Raising a lower bound with T1 and T2 operators, a few at a time: 4 electrons in 4 orbitals of carbon disulfide

Carbon disulfide (CS₂, SMILES S=C=S, with its heavy atoms numbered from the left). Bond lengths in Å: S1–C, C–S3 1.55. We keep 4 electrons in 4 localized RHF/cc-pVDZ orbitals, and freeze the other 34. Filled in the mean field: 1 = σ(C–S3), 2 = π(C–S3). Empty: 3 = π*(S1–C–S3), 4 = σ*(C–S3).

Let a_p and b_p remove an up and a down electron from orbital p, and E_pq = a_p†a_q + b_p†b_q. Then H = Σ h_pq E_pq + ½ Σ (pq|rs) (E_pq E_rs − δ_qr E_ps) is defined by these rounded integrals, with h_pq = h_qp and (pq|rs) = (qp|rs) = (rs|pq). Any others are set to zero. That can drop small repulsion integrals, apart from their mean field, which we add to h. With that and the rounding, this H is only a model of the active space. Energies are in millihartree.
h11 = −2557, h22 = −1730, h33 = −1357, h44 = −1366, h14 = −43, h23 = 27
(11|11) = 714, (11|22) = 451, (11|33) = 444, (11|44) = 577, (22|22) = 429, (22|33) = 347, (22|44) = 428, (33|33) = 434, (33|44) = 406, (44|44) = 532
(12|12) = 50, (13|13) = 29, (14|14) = 118, (23|23) = 79, (24|24) = 27, (34|34) = 29
(11|14) = 70, (11|23) = −43, (22|14) = −20, (22|23) = 37, (33|14) = 76, (33|23) = −66, (44|14) = 35, (44|23) = −7
(12|13) = −22, (12|24) = −13, (12|34) = −32, (13|24) = −15, (13|34) = 23, (14|23) = −72

E₀ is the lowest energy of this finite-basis H for N↑ = 2 up and N↓ = 2 down electrons. Write u_p = a_p†a_p and d_p = b_p†b_p for the occupations. ⟨H⟩ is linear in the moments, the expectation values of normal-ordered products, which make up the reduced density matrices (RDMs). As H is real, we can take the state to be real, so that a product and its adjoint have the same moment. We also average every state over exchanging up and down, so that ⟨d1⟩ = ⟨u1⟩ and so on. Minimizing ⟨H⟩ over all values of the moments that meet a chosen set of necessary conditions is a semidefinite program, and gives a lower bound (the variational 2-RDM method, or bootstrap).

The N-representability conditions that we impose are:
- Sum rules: ⟨(N↑ − 2)X⟩ = ⟨(N↓ − 2)X⟩ = 0, where X is 1, a_p†a_q or b_p†b_q.
- The square O†O has ⟨O†O⟩ ≥ 0 for every real combination O of the operators in a chosen basis, so that their moment matrix ⟨A†B⟩ is positive semidefinite. It has a block for each way of changing N↑ and N↓, up to exchanging them: a†a (with b†b and 1), a†b, aa, ba, a†a†, a†b†, a and a†. Complete blocks give the P (pair), Q (hole pair) and G (particle–hole) conditions.

For a cubic operator O, the three-body terms cancel in the anticommutator {O†, O} = O†O + OO†, which we take as its square. So ⟨{O†, O}⟩ ≥ 0 is one more condition on the same moments (Erdahl). Cubic operators in the basis get blocks of their own, with entries ⟨{A†, B}⟩. The blocks are a†aa (with b†ba) and b†aa, which if complete give the T2 condition, and aaa and baa, which give T1. As in the T2′ condition, block a†aa can also take linear operators L′ and L″, through ⟨(O + L′)†(O + L′) + (O + L″)(O + L″)†⟩ ≥ 0.

This H is small enough to diagonalize, so we do that first. To make a trial state, we take the main kets of the exact lowest state, and optimize and round their amplitudes. This trial state, which we don't normalize, gives an upper bound. In its kets, pq creates the singlet pair a_p†b_q† + a_q†b_p†, and pp creates a_p†b_p†.
ψ = 1000|11 22⟩ − 105|11 33⟩ − 51|22 44⟩ − 44|11 23⟩ + 31|14 23⟩ − 21|11 44⟩ − 17|12 34⟩ − 15|22 33⟩ + 9|14 33⟩ + 9|33 44⟩ − 8|14 22⟩ + 2|23 44⟩
Its energy is U ≈ −5753.395, and its correlation energy, counted from its first ket, is 26. The orbitals hold 1.99, 1.97, 0.03 and 0.01 electrons. By the gap we mean U minus the lower bound, and by a gain or loss a rise or fall of the lower bound. We also use E₀ to judge our progress and decide when to stop.

We start with every linear and quadratic operator in the basis. The bound is then −5754.144.

At each step we look for single operators or small groups that would rule out the current minimizer, and shortlist them, mainly by cheap estimates that use ψ. We try each candidate by solving again, and keep the one that raises the bound most per operator. Those that we show or work through are picked afterwards: the winner, and a sample that favours large gains and violations. Choices are made before rounding, and ties or very near ties are broken arbitrarily. Gains, losses and computed bounds follow from the rounded gaps, so a very small gain or loss shows as zero. Moments, matrix entries, weights and other diagnostics are each rounded from unrounded values, so they can disagree in the last digits, or show as zero when small. Numbers are computed in floating point unless they are called proved. Proved bounds are rounded outwards, and the windows between them come from the printed numbers, as do percentages. By the minimizer we mean the optimal moments, taken near their analytic centre if they aren't unique.

The dual solution is a certificate: it writes ⟨H⟩ as the bound plus nonnegative terms, such as weighted squares. A term's slack is its value in ψ, so the slacks add up to the gap and show where the bound, or ψ, falls short. In a tight certificate, an operator's square can therefore have a large weight only if the operator nearly annihilates ψ. A certificate's split into squares isn't unique, so squares that we quote in different places can come from different splits. In tables, O combines the new operators, and perhaps some already in the basis, so that its square has a negative average at the minimizer.

Step 1. The gap is 0.749. We try 22 candidates, and show 7.
add | O | ⟨{O†, O}⟩ | in ψ | gain
a3†a4a1, b1†b2a1, b3†b4a1 | a3†a4a1 − 0.4 b1†b2a1 − 0.3 b3†b4a1 | −0.0013 | 0.00036 | 0.062
b1†a3a2, b2†a2a1, b2†a4a2, b3†a4a2, b3†a4a3 | b1†a3a2 − 0.6 b2†a2a1 + 0.6 b2†a4a2 − 0.6 b3†a4a2 − 0.5 b3†a4a3 | −0.0032 | 0.00038 | 0.242
b2†a3a2 | b2†a3a2 | −0.000051 | 0.00056 | 0.000
b3†a4a1, b3†a3a2, b4†a4a2 | b3†a4a1 + 0.6 b3†a3a2 + 0.6 b4†a4a2 | −0.0019 | 0.00007 | 0.102
b3†a4a1, b4†a4a2 | b3†a4a1 + 0.4 b4†a4a2 | −0.0010 | 0.00004 | 0.062
b3a2a1, b2a3a1, b3a3a1, b1a4a1, b2a4a3 | b1a4a1 − 0.6 b2a3a1 + 0.6 b3a3a1 − 0.6 b2a4a3 − 0.5 b3a2a1 | −0.0032 | 0.00038 | 0.242
b2a4a1 | b2a4a1 | −0.000051 | 0.00056 | 0.000
We keep b1†a3a2, b2†a2a1, b2†a4a2, b3†a4a2 and b3†a4a3. Since b3†a4a2 takes an electron from the nearly empty σ*(C–S3), and its adjoint takes an electron from the nearly empty π*(S1–C–S3), both nearly annihilate ψ, and its square averages to only 0.013 there. The new certificate has b3†a4a2 in the square of b1†a3a2 + 0.52 b2†a4a2 − 0.51 b3†a4a2 − 0.5 b2†a2a1 + …, with weight 164, and its cross terms with b3†a4a2 supply 88 of the coefficient 148 of ⟨d2a2†a3⟩ in ⟨H⟩.

Step 2. The gap is 0.507. We try 22 candidates.
As a check, we then solve for each operator not yet in block b†aa, with these gains: b1†a2a1 → 0.000; b1†a3a1 → 0.000; b1†a4a1 → 0.140; b1†a4a2 → 0.000; b1†a4a3 → 0.000; b2†a3a1 → 0.008; b2†a4a1 → 0.000; b2†a3a2 → 0.000; b2†a4a3 → 0.001; b3†a2a1 → 0.029; b3†a3a1 → 0.038; b3†a4a1 → 0.000; b3†a3a2 → 0.000; b4†a2a1 → 0.000; b4†a3a1 → 0.000; b4†a4a1 → 0.041; b4†a3a2 → 0.004; b4†a4a2 → 0.000; b4†a4a3 → 0.000.
The same check in block baa gives only gains that round to zero.
The best of these is also the best of our candidates. We keep b1†a4a1, which takes two electrons from σ(C–S3) and σ*(C–S3) and puts one into σ(C–S3). The new certificate has b1†a4a1 in the square of b1†a4a1 − 0.6 b1†a3a2 − 0.14 b3†a4a3 − 0.08 b3†a4a2 + …, with weight 569.

Step 3. The gap is 0.367. We try 22 candidates, and show 9.
(a) The minimizer has ⟨d2a2†a3⟩ = −0.0458 (−0.0436 in ψ; coefficient 148 in ⟨H⟩, counting every term with this moment) and ⟨a1†b1†b2a2⟩ = 0.0030 (0.0026 in ψ; coefficient 100 in ⟨H⟩). For A = b1†a3a2, B = b2†a3a1 and C = b2†a2a1,
⟨{A†, A}⟩ = ⟨u1⟩ − ⟨u1d2⟩ − ⟨u1d3⟩ + ⟨u2u3⟩ = 0.00072
⟨{A†, B}⟩ = −⟨a1†b1†b2a2⟩ = −0.00296, ⟨{B†, B}⟩ = ⟨u2⟩ + ⟨u1u3⟩ − ⟨u1d2⟩ − ⟨u2d3⟩ = 0.0125
⟨{A†, C}⟩ = ⟨a1†b1†b3a2⟩ = −0.00074, ⟨{B†, C}⟩ = ⟨u1a2†a3⟩ − ⟨d2a2†a3⟩ = 0.00528, ⟨{C†, C}⟩ = ⟨u2⟩ + ⟨u1u2⟩ − ⟨u1d2⟩ − ⟨u2d2⟩ = 0.0039
So O = A + 0.35B − 0.3C has ⟨{O†, O}⟩ = −0.00013, against 0.00016 in ψ.
Adding b2†a3a1 gains 0.024.
(b) The minimizer has ⟨u3d4⟩ = 0.0031 (0.0027 in ψ). For A = b3†a4a3, B = b1†a3a2, C = b1†a4a1 and D = b2†a4a3,
⟨{A†, A}⟩ = ⟨u3⟩ + ⟨u3u4⟩ − ⟨u3d3⟩ − ⟨u3d4⟩ = 0.00392
⟨{A†, B}⟩ = ⟨a1†b4†b2a3⟩ = 0.00128, ⟨{B†, B}⟩ = ⟨u1⟩ − ⟨u1d2⟩ − ⟨u1d3⟩ + ⟨u2u3⟩ = 0.00072
⟨{A†, C}⟩ = −⟨a1†b3†b1a3⟩ = 0.00123, ⟨{B†, C}⟩ = ⟨a1†a4†a3a2⟩ = 0.00069, ⟨{C†, C}⟩ = ⟨u1⟩ + ⟨u1u4⟩ − ⟨u1d1⟩ − ⟨u1d4⟩ = 0.00067
⟨{A†, D}⟩ = ⟨a2†a3⟩ − ⟨d3a2†a3⟩ − ⟨d4a2†a3⟩ = −0.0454, ⟨{B†, D}⟩ = ⟨a1†b4†b2a2⟩ = −0.0003, ⟨{C†, D}⟩ = −⟨a1†b2†b1a3⟩ = −0.0004, ⟨{D†, D}⟩ = ⟨u2⟩ − ⟨u2d3⟩ − ⟨u2d4⟩ + ⟨u3u4⟩ = 0.98
So O = A − 0.9B − 0.7C + 0.05D has ⟨{O†, O}⟩ = −0.00036, against 0.000063 in ψ.
Adding b2†a4a3 gains 0.076.
Gains from other candidates: b2†a3a1 and b2†a4a3 → 0.127; b2†a3a1, b2†a4a3 and b4†a4a1 → 0.145; b2†a3a1 and b4†a4a1 → 0.045; b3†a2a1, b3†a3a1 and b4†a4a1 → 0.072; b3†a2a1 and b4†a4a1 → 0.053; b3†a3a1 → 0.004; b4a3a1 and b1a4a3 → 0.013.
We keep b2†a4a3, which takes two electrons from π*(S1–C–S3) and σ*(C–S3) and puts one into π(C–S3). To see why b3†a4a3 and b2†a4a3 go together, note that (b3†a4a3)†|11 23⟩ = (b2†a4a3)†|11 22⟩. These kets have amplitudes −44 and 1000 in ψ, so they cancel in the adjoint of b3†a4a3 + 0.044 b2†a4a3. Its square averages to 0.0018 in ψ, against 0.0038 for b3†a4a3 alone. The new certificate has b2†a4a3 in the square of b1†a3a2 + 0.68 b1†a4a1 − 0.64 b3†a4a3 − 0.03 b2†a4a3 + …, with weight 296, and its cross terms with b2†a4a3 supply −18 of the coefficient −52 of ⟨a1†b4†b2a2⟩ in ⟨H⟩.

Step 4. The gap is 0.291. We try 22 candidates, and show 11.
Slack in each block or other part of the certificate, leaving out any that rounds to zero: a†a 0.244, a†b 0.007, ba 0.017, a†b† 0.016, b†aa 0.007.
(a) The minimizer has ⟨u1d3⟩ = 0.0134 (0.0139 in ψ) and ⟨u4⟩ = 0.00698 (0.00666 in ψ). For A = b1a4a3 and B = b4a3a1,
⟨{A†, A}⟩ = 1 − ⟨u1⟩ − ⟨u3⟩ − ⟨u4⟩ + ⟨u1d3⟩ + ⟨u1d4⟩ + ⟨u3u4⟩ = 0.00195
⟨{A†, B}⟩ = −⟨a1†b4†b1a4⟩ = −0.00333, ⟨{B†, B}⟩ = 1 − ⟨u1⟩ − ⟨u3⟩ − ⟨u4⟩ + ⟨u1u3⟩ + ⟨u1d4⟩ + ⟨u3d4⟩ = 0.00502
So O = A + 0.6B has ⟨{O†, O}⟩ = −0.00024, against 0.000032 in ψ.
Adding b4a3a1 and b1a4a3 gains 0.011, though neither helps alone.
(b) The minimizer has ⟨a1†a3†a4a2⟩ = 0.0074 (0.0069 in ψ; coefficient 160 in ⟨H⟩) and ⟨u2a1†a4⟩ = −0.0090 (−0.0094 in ψ; coefficient −28 in ⟨H⟩). For A = b2†a4a2, B = b2†a3a1, C = b2†a2a1 and D = b2†a4a3,
⟨{A†, A}⟩ = ⟨u2⟩ + ⟨u2u4⟩ − ⟨u2d2⟩ − ⟨u2d4⟩ = 0.00690
⟨{A†, B}⟩ = ⟨a1†a3†a4a2⟩ = 0.00737, ⟨{B†, B}⟩ = ⟨u2⟩ + ⟨u1u3⟩ − ⟨u1d2⟩ − ⟨u2d3⟩ = 0.01260
⟨{A†, C}⟩ = −⟨u2a1†a4⟩ + ⟨d2a1†a4⟩ = 0.00078, ⟨{B†, C}⟩ = ⟨u1a2†a3⟩ − ⟨d2a2†a3⟩ = 0.00510, ⟨{C†, C}⟩ = ⟨u2⟩ + ⟨u1u2⟩ − ⟨u1d2⟩ − ⟨u2d2⟩ = 0.00368
⟨{A†, D}⟩ = −⟨d2a2†a3⟩ + ⟨u4a2†a3⟩ = 0.0437, ⟨{B†, D}⟩ = −⟨u3a1†a4⟩ + ⟨d2a1†a4⟩ = −0.0060, ⟨{C†, D}⟩ = ⟨a1†a2†a4a3⟩ = −0.0310, ⟨{D†, D}⟩ = ⟨u2⟩ − ⟨u2d3⟩ − ⟨u2d4⟩ + ⟨u3u4⟩ = 0.98
So O = A − 0.9B + 0.8C − 0.03D has ⟨{O†, O}⟩ = −0.00048, against 0.00037 in ψ.
Adding b2†a3a1 gains 0.051.
(c) The minimizer has ⟨a2†b4†b2a4⟩ = −0.0015 (−0.0010 in ψ; coefficient 54 in ⟨H⟩) and ⟨u4⟩ = 0.00698 (0.00666 in ψ). For A = b2a4a1 and B = b4a2a1,
⟨{A†, A}⟩ = 1 − ⟨u1⟩ − ⟨u2⟩ − ⟨u4⟩ + ⟨u1u4⟩ + ⟨u1d2⟩ + ⟨u2d4⟩ = 0.00061
⟨{A†, B}⟩ = ⟨a2†b4†b2a4⟩ = −0.00149, ⟨{B†, B}⟩ = 1 − ⟨u1⟩ − ⟨u2⟩ − ⟨u4⟩ + ⟨u1u2⟩ + ⟨u1d4⟩ + ⟨u2d4⟩ = 0.0019
So O = A + 0.7B has ⟨{O†, O}⟩ = −0.00055, against 0.00011 in ψ.
Adding b4a2a1 and b2a4a1 gains 0.030, though neither helps alone.
Gains from other candidates: b2†a3a1, b3†a3a1 and b4†a3a2 → 0.103; b3†a2a1 → 0.043; b4†a3a2 → 0.011; b4a2a1, b4a3a1 and b2a4a1 → 0.035; b3a3a1 and b4a3a2 → 0.001; b4a3a1 and b3a4a1 → 0.016; b4a3a2 and b2a4a3 → 0.001; b4a3a2, b2a4a3 and b3a4a3 → 0.036.
We keep b2†a3a1, which takes two electrons from σ(C–S3) and π*(S1–C–S3) and puts one into π(C–S3). Since b2†a3a1 takes an electron from the nearly empty π*(S1–C–S3), and its adjoint puts an electron into the nearly full σ(C–S3), both nearly annihilate ψ, and its square averages to only 0.013 there. The new certificate has b2†a3a1 in the square of b2†a2a1 − 0.88 b2†a3a1 − 0.84 b3†a4a3 + 0.48 b3†a4a2 + …, with weight 91.

Step 5. The gap is 0.240. We try 22 candidates, and show 6.
Terms with most slack, taking at most one from each block: the square of a1†a4 + b1†b4 − 0.27 a2†a3 − 0.27 b2†b3 + … with weight 489 has 0.11.
The minimizer has ⟨u4⟩ = 0.00695 (0.00666 in ψ) and ⟨a2†b4†b2a4⟩ = −0.00135 (−0.00103 in ψ; coefficient 54 in ⟨H⟩). For A = b4a3a2, B = b2a4a3 and C = b3a4a3,
⟨{A†, A}⟩ = 1 − ⟨u2⟩ − ⟨u3⟩ − ⟨u4⟩ + ⟨u2u3⟩ + ⟨u2d4⟩ + ⟨u3d4⟩ = 0.00051
⟨{A†, B}⟩ = −⟨a2†b4†b2a4⟩ = 0.00135, ⟨{B†, B}⟩ = 1 − ⟨u2⟩ − ⟨u3⟩ − ⟨u4⟩ + ⟨u2d3⟩ + ⟨u2d4⟩ + ⟨u3u4⟩ = 0.0038
⟨{A†, C}⟩ = −⟨a2†b4†b3a4⟩ = 0.0004, ⟨{B†, C}⟩ = −⟨a2†a3⟩ + ⟨d3a2†a3⟩ + ⟨d4a2†a3⟩ = 0.043, ⟨{C†, C}⟩ = 1 − 2⟨u3⟩ − ⟨u4⟩ + ⟨u3u4⟩ + ⟨u3d3⟩ + ⟨u3d4⟩ = 0.98
So O = A − 0.6B + 0.03C has ⟨{O†, O}⟩ = −0.00038, against 0.000017 in ψ.
Adding b4a3a2, b2a4a3 and b3a4a3 gains 0.024, though none of them helps alone.
Other candidates:
add | O | ⟨{O†, O}⟩ | in ψ | gain
b2†a3a2, b4†a4a2, b4†a4a3 | b2†a3a2 + 0.6 b4†a4a3 − 0.1 b4†a4a2 | −0.00041 | 0.000012 | 0.022
b2†a3a2, b4†a4a3 | b2†a3a2 + 0.6 b4†a4a3 | −0.00032 | 0.000056 | 0.016
b3†a2a1 | b2†a4a2 − 0.9 b2†a2a1 − 0.9 b2†a3a1 − 0.7 b3†a4a2 + 0.09 b3†a2a1 | −0.00071 | 0.000054 | 0.059
b4†a4a1 | b4†a4a1 − 0.6 b2†a2a1 + 0.2 b2†a3a1 | −0.00023 | 0.00011 | 0.018
b4†a3a2 | b4†a3a2 + 0.7 b3†a4a3 + 0.5 b3†a4a2 + 0.2 b2†a3a1 | −0.00027 | 0.00011 | 0.016
We keep b3†a2a1, which takes two electrons from σ(C–S3) and π(C–S3) and puts one into π*(S1–C–S3). Note that b2†a3a1|11 33⟩ = −b3†a2a1|11 22⟩. These kets have amplitudes −105 and 1000 in ψ, so they cancel in b2†a3a1 − 0.1 b3†a2a1. Its square averages to 0.0026 in ψ, against 0.013 for b2†a3a1 alone. The new certificate has b3†a2a1 in the square of b2†a3a1 − 0.75 b2†a4a2 + 0.45 b1†a3a2 − 0.07 b3†a2a1 + …, with weight 197, and its cross terms with b3†a2a1 supply 27 of the coefficient 158 of ⟨a2†b2†b3a3⟩ in ⟨H⟩.

Step 6. The gap is 0.181. We try 16 candidates, and show 8.
(a) The minimizer has ⟨u3⟩ = 0.01686 (0.01656 in ψ) and ⟨u4⟩ = 0.00689 (0.00666 in ψ). For A = b1a4a3 and B = b4a3a1,
⟨{A†, A}⟩ = 1 − ⟨u1⟩ − ⟨u3⟩ − ⟨u4⟩ + ⟨u1d3⟩ + ⟨u1d4⟩ + ⟨u3u4⟩ = 0.00201
⟨{A†, B}⟩ = −⟨a1†b4†b1a4⟩ = −0.00321, ⟨{B†, B}⟩ = 1 − ⟨u1⟩ − ⟨u3⟩ − ⟨u4⟩ + ⟨u1u3⟩ + ⟨u1d4⟩ + ⟨u3d4⟩ = 0.00476
So O = A + 0.7B has ⟨{O†, O}⟩ = −0.00015, against 0.000026 in ψ.
Adding b4a3a1 and b1a4a3 gains 0.009, though neither helps alone.
(b) The minimizer has ⟨u3⟩ = 0.01686 (0.01656 in ψ) and ⟨u4⟩ = 0.00689 (0.00666 in ψ). For A = b4a3a2 and B = b3a3a1,
⟨{A†, A}⟩ = 1 − ⟨u2⟩ − ⟨u3⟩ − ⟨u4⟩ + ⟨u2u3⟩ + ⟨u2d4⟩ + ⟨u3d4⟩ = 0.000474
⟨{A†, B}⟩ = ⟨a1†b3†b4a2⟩ = 0.00261, ⟨{B†, B}⟩ = 1 − ⟨u1⟩ − 2⟨u3⟩ + ⟨u1u3⟩ + ⟨u1d3⟩ + ⟨u3d3⟩ = 0.0134
So O = A − 0.2B has ⟨{O†, O}⟩ = −0.000034, against 0.000066 in ψ.
Adding b3a3a1 and b4a3a2 gains 0.000.
(c) The minimizer has ⟨u4⟩ = 0.00689 (0.00666 in ψ) and ⟨a2†b4†b2a4⟩ = −0.00123 (−0.00103 in ψ; coefficient 54 in ⟨H⟩). For A = b2a4a1 and B = b4a2a1,
⟨{A†, A}⟩ = 1 − ⟨u1⟩ − ⟨u2⟩ − ⟨u4⟩ + ⟨u1u4⟩ + ⟨u1d2⟩ + ⟨u2d4⟩ = 0.00048
⟨{A†, B}⟩ = ⟨a2†b4†b2a4⟩ = −0.00123, ⟨{B†, B}⟩ = 1 − ⟨u1⟩ − ⟨u2⟩ − ⟨u4⟩ + ⟨u1u2⟩ + ⟨u1d4⟩ + ⟨u2d4⟩ = 0.0019
So O = A + 0.6B has ⟨{O†, O}⟩ = −0.00031, against 0.000056 in ψ.
Adding b4a2a1 and b2a4a1 gains 0.012, though neither helps alone.
Gains from other candidates: b3†a3a1 → 0.008; b4†a4a1 → 0.014; b4†a3a2 → 0.014; b4a3a2, b2a4a2 and b2a4a3 → 0.003; b4a3a2, b2a4a3 and b3a4a3 → 0.012.
We keep b4†a4a1, which takes two electrons from σ(C–S3) and σ*(C–S3) and puts one into σ*(C–S3).

Step 7. The gap is 0.167. We try 11 candidates, and show 4.
Slack by part: a†a 0.139, a†b 0.001, ba 0.005, a†b† 0.018, b†aa 0.004.
Terms with most slack: the square of a1†a4 + b1†b4 − 0.26 a2†a3 − 0.26 b2†b3 + … with weight 490 has 0.107.
add | O | ⟨{O†, O}⟩ | in ψ | gain
b3†a3a1 | b3†a4a2 − 0.9 b3†a3a1 − 0.9 b3†a4a3 + 0.8 b4†a4a1 − 0.7 b2†a3a1 − 0.09 b2†a4a3 | −0.00014 | 0.000020 | 0.008
b4†a3a2 | b4†a3a2 − 0.5 b1†a3a2 + 0.4 b3†a4a2 + 0.4 b3†a4a3 | −0.00024 | 0.000038 | 0.016
b4a2a1, b2a3a2, b4a4a2 | b2a3a2 + 0.7 b4a2a1 + 0.1 b4a4a2 | −0.000063 | 0.000072 | 0.002
b4a3a1, b1a4a3 | b1a4a3 + 0.7 b4a3a1 | −0.000083 | 0.000026 | 0.006
We keep b4†a3a2, which takes two electrons from π(C–S3) and π*(S1–C–S3) and puts one into σ*(C–S3).

Step 8. The gap is 0.151. We try 10 candidates, and show 1.
add | O | ⟨{O†, O}⟩ | in ψ | gain
b3†a3a1 | (no short one found with round coefficients and a sizeable violation) | – | – | 0.004
We keep b3†a3a1, which takes two electrons from σ(C–S3) and π*(S1–C–S3) and puts one into π*(S1–C–S3).

Step 9. The gap is 0.147. We try 8 candidates, and show 6.
Gains from some candidates: b1†a3a1, b3†a4a1, b4†a3a1 and b4†a4a3 → 0.001; b1†a3a1, b4†a3a1 and b4†a4a3 → 0.001; b1†a3a1, b4†a4a2 and b4†a4a3 → 0.000; b1†a4a2, b1†a4a3, b4†a3a1, b4†a4a2 and b4†a4a3 → 0.009; b1a2a1, b4a2a1, b1a3a1, b4a3a1 and b4a4a2 → 0.009; b4a2a1, b1a4a2 and b4a4a2 → 0.001.
A larger group can help where its members can't. So when progress is slow, we may also add many of a block's operators at once, and repeatedly drop those that the certificate needs least. Of the groups along the way that are small enough for one step (never over 14) and keep over 15% of the gain that the pruning starts with, we take the one that gains most per operator. Blocks that are hardly violated or lack fewer than four operators are left out. A dash means that the operators added gain too little to be worth pruning, or that pruning left no such group. In block a†aa the pruning starts from only 64 of the missing operators.
block | lowest eigenvalue if complete | missing operators | gain from all | group left by pruning | its gain | per operator
a†aa | −0.00035 | 96 | 0.139 | – | – | –
b†aa | −0.00014 | 12 | 0.016 | b1†a3a1, b1†a4a2, b1†a4a3, b4†a2a1, b4†a3a1 | 0.013 | 0.0026
baa | −0.00014 | 24 | 0.016 | b1a2a1, b1a3a1, b1a4a2, b4a4a2, b4a4a3 | 0.013 | 0.0026
We keep b1a2a1, b1a3a1, b1a4a2, b4a4a2 and b4a4a3.

At step 8 we also tried adding many operators at once and pruning them, but got no better small group. With 17 operators added, the bound is −5753.529 and the gap is 0.134. We stop here, after trying two more steps and undoing them, because they gain little per operator. The first one's best candidate, b1a4a3, would gain only 0.002. Adding many operators at once and pruning them gives no better small group.

Gains from completing one block: a†aa → 0.126; b†aa → 0.003; aaa → 0.000; baa → 0.003.
Completing every cubic block would leave a gap of 0.008.

To see which of the first 8 choices still matter, we take each out of the final basis in turn:
operators | gain when added | loss if removed now
b1†a3a2, b2†a2a1, b2†a4a2, b3†a4a2, b3†a4a3 | 0.242 | 0.478
b1†a4a1 | 0.140 | 0.013
b2†a4a3 | 0.076 | 0.023
b2†a3a1 | 0.051 | 0.009
b3†a2a1 | 0.059 | 0.004
b4†a4a1 | 0.014 | 0.008
b4†a3a2 | 0.016 | 0.008
b3†a3a1 | 0.004 | 0.003

A cheaper search takes the candidate with the highest score per operator at each step, without trying the others. Let −v be the lowest eigenvalue that the candidate's block would have at the minimizer, and s the average in ψ of that eigenvector's square. From the same start, each score picks up to 17 operators, and stops sooner if it finds no candidate that fits. These are its picks, and the gap after each:
By the violation v: b3†a4a1 and b4†a4a2 → 0.687; b3†a3a2 → 0.647; b1†a2a1 → 0.509; b1†a3a2, b2†a4a2, b3†a3a1 and b3†a4a2 → 0.370; b1†a4a1 → 0.339; b2†a3a2 and b4†a4a3 → 0.274; b1†a4a3, b4†a2a1 and b4†a3a1 → 0.197; b1†a4a2 → 0.177; b2†a4a1 → 0.167; b2†a4a3 → 0.148.
By the relative violation v/(v + s): b1†a3a1 and b2†a3a2 → 0.715; b2†a4a1 → 0.650; b4†a4a3 → 0.482; b1†a2a1 → 0.447; b3†a3a2 → 0.392; b4†a4a2 → 0.389; b4†a2a1 → 0.383; b3†a4a1 → 0.382; b1†a4a2 → 0.344; b4†a3a1 → 0.268; b1†a4a3 → 0.268; b3†a3a1, b3†a4a2 and b3†a4a3 → 0.215; b1†a3a2 → 0.171; b3†a2a1 → 0.161.
By their product v²/(v + s): b3†a4a1 and b4†a4a2 → 0.687; b3†a3a2 → 0.647; b1†a2a1 → 0.509; b4a2a1 and b2a4a1 → 0.438; b2†a3a2 → 0.404; b1†a3a2, b3†a3a1, b3†a4a2 and b3†a4a3 → 0.317; b1†a3a1 → 0.294; b2†a2a1, b2†a4a2 and b3†a2a1 → 0.261; b2†a4a3 → 0.185; b1†a4a1 → 0.173.
The search above, which also tried larger groups, and added many operators at once and pruned them, left 0.134 after 17 operators.

The sum-of-squares certificate for the conditions that we chose, rounded to rational numbers and verified in exact arithmetic, proves E₀ ≥ −5753.530. These are some of its main squares:
weight | operator | slack
734 | b1†b4 − 0.22 b2†b3 + 0.16 a1†a4 − 0.15 a2†a3 + … | 0.061
629 | b1†a3a2 − 0.44 b3†a4a3 + 0.16 b3†a3a1 + 0.12 b2†a3a1 + … | 0.001
557 | b1†a4a1 + 0.3 b2†a3a1 + 0.19 b4†a3a2 − 0.18 b4†a4a1 + … | 0.0001
411 | b1a4a2 − 0.45 b1a3a1 − 0.1 b4a4a2 + … | 0.001
313 | b4†a3a2 − 0.84 b4†a4a1 + 0.27 b2†a2a1 + 0.23 b3†a4a3 + … | 0.0001
145 | b3†a4a3 + 0.72 b2†a3a1 + 0.45 b3†a3a1 − 0.44 b2†a2a1 + … | 0.0004

With the trial state, we have proved −5753.530 ≤ E₀ ≤ −5753.395, a window of 0.135, or 0.52% of ψ's correlation energy. Our earlier diagonalization gave E₀ ≈ −5753.398, so the lower bound is off by 0.132 and the upper by 0.003.